Stark shift of carbonyl bromide at 50 kV/cm

Treat carbonyl bromide (SMILES O=C(Br)Br) as a rigid rotor with principal axes a, b and c, ignoring nuclear spin. Its calculated dipole (B3LYP/def2-TZVPPD) is 1.17 D along the b axis. With no angular momentum about the field, a state is a function of the field's direction n = (x, y, z) in the frame (a, b, c). In GHz, with its rounded rotational constants, a coupling of 0.5034 per D·kV/cm and L = −i n×∇ on the unit sphere,

H = 6.2 L_x² + 1.23 L_y² + 1.03 L_z² − 29.4y.

Bound its lowest eigenvalue E, and how well 50 kV/cm orients the dipole. All claims are about this model, not about experiment.

Bounds, including derived ones and any figure marked "at least", are rounded outwards (lower ones down, upper ones up). Gaps and percentages come from the printed bounds.

The field term alone gives E ≥ −29.4. To use the kinetic energy, take Barta's bound E ≥ min Hψ/ψ with ψ = exp(k·n). The linear part of this local energy is (7.23k_y − 29.4)y, when k_x = k_z = 0, and the rest is −6.2(n×k)_x² − 1.23(n×k)_y² − 1.03(n×k)_z². Cancelling the linear part, with k ≈ (0, 4.07, 0), proves E ≥ −102.6, worse than before. The better choice k = (0, 1.4, 0) has

Hψ/ψ ≈ −19.278y − 2.019x² − 12.152z².

Add 12.16(x² + y² + z² − 1), which is zero, and complete the squares:

10.14x² + 12.16(y − 0.7927)² + 0.008z² − 19.801.

Done in exact fractions, this gives E ≥ −19.81.

From above, k = (0, 2, 0) has |⟨n⟩| = coth 2|k| − 1/(2|k|) = 0.750671, with |k| = 2.00000, and energy (0.750671/2.00000)(3.615·2² − 29.4·2). Hence E ≤ −16.64.

For a convergent ladder, keep the spherical harmonics up to J, and within the rest replace the field term by its minimum, −29.4. That lowers H and leaves only shell J + 1 coupled; higher shells lie above 1.03(J + 2)(J + 3) − 29.4. At J = 0 the coupled levels solve E = −29.4²/[3(−22.17 − E)], the rest of shell 1 lies at −27.14 and −21.97, and the bound is the least of all these.

J | lower | Ritz (upper) | gap/|E| | time
0 | −32 | 0 | 186% | 4 ms
1 | −27 | −13 | 81% | 4 ms
2 | −20.2 | −16.6 | 21% | 5 ms
3 | −17.41 | −17.11 | 1.7% | 5 ms
4 | −17.201 | −17.186 | 0.087% | 6 ms
5 | −17.19333 | −17.19277 | 0.0033% | 8 ms
6 | −17.193098 | −17.193081 | 9.9×10⁻⁵% | 9 ms
7 | −17.193093 | −17.193092 | 5.8×10⁻⁶% | 10 ms

So the exponentials miss E by 15% from below and 3.2% from above, and the ladder passes them at J = 3 and J = 3. Second-order perturbation theory, −(29.4²/7.23)/3 = −39.9, is too low by at least 22. Harmonic libration about the field, with quanta 7.782 and 19.09, gives half their sum less 29.4, or −15.96, too high by at least 1.2.

E is concave in the field, and its slope against the relative field is −29.4⟨cos⟩, for the angle between dipole and field. At 49.5 and 50.5 kV/cm it is at least −16.96714 and −17.41941, against at most −17.19309 midway. So (−16.96714 + 17.19309)/0.01 ≤ 29.4⟨cos⟩ ≤ (−17.19309 + 17.41941)/0.01, and for carbonyl bromide ⟨cos⟩ lies in [0.7685, 0.7698]. The next eigenvalue of this H, 2.26 above E without a field, lies in [−10.00481, −10.00479] by the last row's matrices, which is 7.18828 to 7.18831 above it.

Gaps and ratios use the printed bounds unless stated. Intermediate decimals and uncertified values are each rounded from full precision. The comparisons with E use the table's best bounds, which are tighter than the worked exponentials'.